Low levels of a sum of two powers in two dimensions, bounded by tangent power laws

In the continuum in two dimensions, H = −∇² + V(r) (ħ = 1, mass ½), with V(r) = r² − 4/√r. A level (n,ℓ) has n radial nodes and angular momentum ℓ. Bound (0,0), (0,1), (1,0), (1,1), (1,2), (0,4), (2,1), (1,3) and (3,0), with errors relative to each level's kinetic energy.

Bounds are rounded outwards (lower ones down, upper ones up). Errors and gaps come from the printed numbers.

Here V′ = 2/r^(3/2) + 2r is positive, and V″ = 2 − 3/r^(5/2). If V is a convex function of h(r), each tangent c + a h lies below V and bounds every level from below, by min–max. Concavity gives upper bounds. Any contact radius t is valid. The tables round the best t, and give the tangent's a and c, the level in the potential a h, and the bound that results. Errors are measured from the middle of the node count's intervals, in the last table.

For h = −1/r, rV″ + 2V′ = 1/r^(3/2) + 6r is positive, so V is convex in h. Then a = 2√t + 2t³ and c = 3t² − 2/√t. The Coulomb levels give E ≥ c − 0.25a²/N², with N = n + ℓ + 0.5. This is best where t³V′ = 2t^(3/2) + 2t⁴ equals 2N².
level | N | t | a | c | level of a h | lower | error
(0,0) | 0.5 | 0.38 | 1.3426 | −2.811 | −1.803 | −4.62 | 58%
(0,1) | 1.5 | 1.04 | 4.28934 | 1.2836 | −2.0443 | −0.77 | 38%
(1,0) | 1.5 | 1.04 | 4.28934 | 1.2836 | −2.0443 | −0.77 | 78%
(1,1) | 2.5 | 1.46 | 8.641 | 4.740 | −2.987 | 1.75 | 64%
(1,2) | 3.5 | 1.77 | 13.751 | 7.895 | −3.859 | 4.03 | 54%
(0,4) | 4.5 | 2 | 18.83 | 10.586 | −4.377 | 6.20 | 19%
(2,1) | 3.5 | 1.77 | 13.751 | 7.895 | −3.859 | 4.03 | 75%
(1,3) | 4.5 | 2 | 18.83 | 10.586 | −4.377 | 6.20 | 47%
(3,0) | 3.5 | 1.77 | 13.751 | 7.895 | −3.859 | 4.03 | 90%

For h = r², rV″ − V′ = −5/r^(3/2) is negative, so V is concave in h. Then a = 1/t^(5/2) + 1 and c = −5/√t. The oscillator gives E ≤ c + M√a, with M = 4n + 2ℓ + 2. This is best where t³V′ = 2t^(3/2) + 2t⁴ equals 0.5M².
level | M | t | a | c | level of a h | upper | error
(0,0) | 2 | 0.76 | 2.986 | −5.735 | 3.456 | −2.27 | 58%
(0,1) | 4 | 1.27 | 1.550 | −4.437 | 4.980 | 0.55 | 14%
(1,0) | 6 | 1.62 | 1.2994 | −3.928 | 6.839 | 2.92 | 27%
(1,1) | 8 | 1.91 | 1.198343 | −3.618 | 8.758 | 5.14 | 12%
(1,2) | 10 | 2.2 | 1.1393 | −3.371 | 10.674 | 7.31 | 6.7%
(0,4) | 10 | 2.2 | 1.13930 | −3.3710 | 10.6738 | 7.303 | 1.7%
(2,1) | 12 | 2.4 | 1.1121 | −3.227 | 12.655 | 9.43 | 8.9%
(1,3) | 12 | 2.4 | 1.1121 | −3.227 | 12.655 | 9.43 | 4.2%
(3,0) | 14 | 2.6 | 1.0917 | −3.101 | 14.628 | 11.53 | 11%

For h = −1/√r, rV″ + 3V′/2 = 5r is positive, so V is convex in h. Then a = 4 + 4t^(5/2) and c = 5t². By scaling, E ≥ c + ε a^(4/3), where ε is a node-count bound for −∇² − 1/√r.
level | ε | t | a | c | level of a h | lower | error
(0,0) | −0.64566 | 0.48 | 4.639 | 1.152 | −4.995 | −3.85 | 20%
(0,1) | −0.34284 | 1.1 | 9.076 | 6.050 | −6.491 | −0.45 | 25%
(1,0) | −0.30433 | 1.24 | 10.849 | 7.688 | −7.309 | 0.37 | 46%
(1,1) | −0.23291 | 1.59 | 16.751 | 12.641 | −9.983 | 2.65 | 44%
(1,2) | −0.19159 | 1.88 | 23.385 | 17.672 | −12.812 | 4.86 | 39%
(0,4) | −0.17047 | 2.1 | 29.563 | 22.050 | −15.583 | 6.46 | 14%
(2,1) | −0.18225 | 1.96 | 25.513 | 19.2080 | −13.6883 | 5.51 | 52%
(1,3) | −0.16458 | 2.1 | 29.563 | 22.050 | −15.044 | 7.00 | 34%
(3,0) | −0.17238 | 2 | 26.627 | 20.000 | −13.706 | 6.29 | 60%

A validated node count gives the true levels. They are shown with the gap between the best bounds above, the uncertified kinetic energy and mean radius, and the local power 1 + rV″/V′ there:
level | E between | envelope gap | ⟨T⟩ | ⟨r⟩ | power
(0,0) | −3.452 and −3.451 | 78% | 2.03 | 0.626 | 0.09
(0,1) | 0.191 and 0.192 | 39% | 2.56 | 1.17 | 0.99
(1,0) | 1.972 and 1.973 | 72% | 3.52 | 1.44 | 1.28
(1,1) | 4.616 and 4.617 | 56% | 4.46 | 1.74 | 1.50
(1,2) | 6.949 and 6.950 | 45% | 5.40 | 2.00 | 1.62
(0,4) | 7.2094 and 7.2095 | 16% | 5.37 | 2.10 | 1.66
(2,1) | 8.860 and 8.861 | 61% | 6.41 | 2.16 | 1.68
(1,3) | 9.164 and 9.165 | 38% | 6.37 | 2.23 | 1.70
(3,0) | 10.700 and 10.701 | 71% | 7.41 | 2.33 | 1.73

Of the eight steps between these levels in order of energy, the envelopes prove (0,0) < (0,1).